When does a star of 10 + 30 relativistic bosons with masses 1 and 10 collapse?

In the 3D continuum, H = Σ √(pᵢ² + mᵢ²) − GΣ mᵢmⱼ/rᵢⱼ, with ħ = c = 1. The bosons are 10 of mass 1 (A) and 30 of mass 10 (B). Bound G*, the coupling beyond which H has no lower bound.

Final and intermediate bounds are rounded outwards (lower ones down, upper ones up), with each t rounded up. Gaps come from the printed bounds.

1. Sharing out the pairs. By Kato's inequality, √(p² + m²) ≥ |p| ≥ 2/(πr) about any point. Split each pair's attraction between its two ends, and call a particle's total its load. Then H ≥ 0 if G times every load is at most 2/π. In units of G, the strengths total 45 for AA, 43500 for BB and 3000 for AB.
Split evenly, each A carries (45 + 0.5·3000)/10 = 154.5 and B carries (43500 + 0.5·3000)/30 = 1500. So G* ≥ 2/(π·1500) ≥ 0.0004244.
If A takes all of AB, each A carries (45 + 3000)/10 = 304.5 and B carries (43500)/30 = 1450. So G* ≥ 2/(π·1450) ≥ 0.0004390.

2. A collapsing state. √(p² + m²) ≤ |p| + m, and e^(−ar) has ⟨|p|⟩ = 8a/(3π). Clouds from e^(−ar) and e^(−br) have ⟨1/r₁₂⟩ = ab(a² + 3ab + b²)/(a + b)³, which is 5a/8 at a = b. Put A in a state so wide that only its rest mass counts and B in e^(−λr). The kinetic energy is at most the rest mass plus 240λ/(3π). The attraction is Gλ times 43500·5·1/8 ≥ 27187. If that wins, ⟨H⟩ → −∞ as λ grows, so G* ≤ 240/(3π·27187) ≤ 0.0009367.

Result: 0.0004390 ≤ G* ≤ 0.0009367. Relative to the upper bound, 0.0009367, the gaps are 54.7% (even split) and 53.1% (tuned split).

Below collapse, use √(p² + m²) ≥ t|p| + m√(1 − t²) with t ≥ πG·load/2, so that t|p| cancels each load. From above, ⟨√(p² + m²)⟩ ≤ √(⟨p²⟩ + m²). At G = 0.0003, t = 0.144, 0.684 puts the lowest energy above 10·√(1 − 0.144²) + 300·√(1 − 0.684²) ≥ 228.7. Step 2's state at λ = 2.8 puts it below 10 + 30·√(2.8² + 10²) − 0.0003·2.8·27187 ≤ 298.8, against the rest mass 310.

Second case. The bosons are 10 of mass 3 (A) and 30 of mass 4 (B).

1. Sharing out the pairs. In units of G, the strengths total 405 for AA, 6960 for BB and 3600 for AB.
Split evenly, each A carries (405 + 0.5·3600)/10 = 220.5 and B carries (6960 + 0.5·3600)/30 = 292. So G* ≥ 2/(π·292) ≥ 0.002180.
If A takes 0.65 of AB, each A carries (405 + 0.65·3600)/10 = 274.5 and B carries (6960 + 0.35·3600)/30 = 274. So G* ≥ 2/(π·274.5) ≥ 0.002319.

2. A collapsing state. Put A in e^(−3λr) and B in e^(−4λr). The kinetic energy is at most the rest mass plus 1200λ/(3π). The attraction is Gλ times 405·5·3/8 + 6960·5·4/8 + 3600·3·4·(3² + 3·3·4 + 4²)/7³ ≥ 25842. If that wins, ⟨H⟩ → −∞ as λ grows, so G* ≤ 1200/(3π·25842) ≤ 0.004928.

Result: 0.002319 ≤ G* ≤ 0.004928. Relative to the upper bound, 0.004928, the gaps are 55.8% (even split) and 52.9% (tuned split).

At G = 0.001, t = 0.432, 0.431 puts the lowest energy above 30·√(1 − 0.432²) + 120·√(1 − 0.431²) ≥ 135.33. Step 2's state at λ = 0.17 puts it below 10·√(0.51² + 3²) + 30·√(0.68² + 4²) − 0.001·0.17·25842 ≤ 147.76, against the rest mass 150.

Third case. The bosons are 10 of mass 3 (A) and 30 of mass 10 (B).

1. Sharing out the pairs. In units of G, the strengths total 405 for AA, 43500 for BB and 9000 for AB.
Split evenly, each A carries (405 + 0.5·9000)/10 = 490.5 and B carries (43500 + 0.5·9000)/30 = 1600. So G* ≥ 2/(π·1600) ≥ 0.0003978.
If A takes all of AB, each A carries (405 + 9000)/10 = 940.5 and B carries (43500)/30 = 1450. So G* ≥ 2/(π·1450) ≥ 0.0004390.

2. A collapsing state. Put A in a state so wide that only its rest mass counts and B in e^(−λr). The kinetic energy is at most the rest mass plus 240λ/(3π). The attraction is Gλ times 43500·5·1/8 ≥ 27187. If that wins, ⟨H⟩ → −∞ as λ grows, so G* ≤ 240/(3π·27187) ≤ 0.0009367.

Result: 0.0004390 ≤ G* ≤ 0.0009367. Relative to the upper bound, 0.0009367, the gaps are 57.5% (even split) and 53.1% (tuned split).

At G = 0.0003, t = 0.444, 0.684 puts the lowest energy above 30·√(1 − 0.444²) + 300·√(1 − 0.684²) ≥ 245.7. Step 2's state at λ = 2.8 puts it below 10·3 + 30·√(2.8² + 10²) − 0.0003·2.8·27187 ≤ 318.8, against the rest mass 330.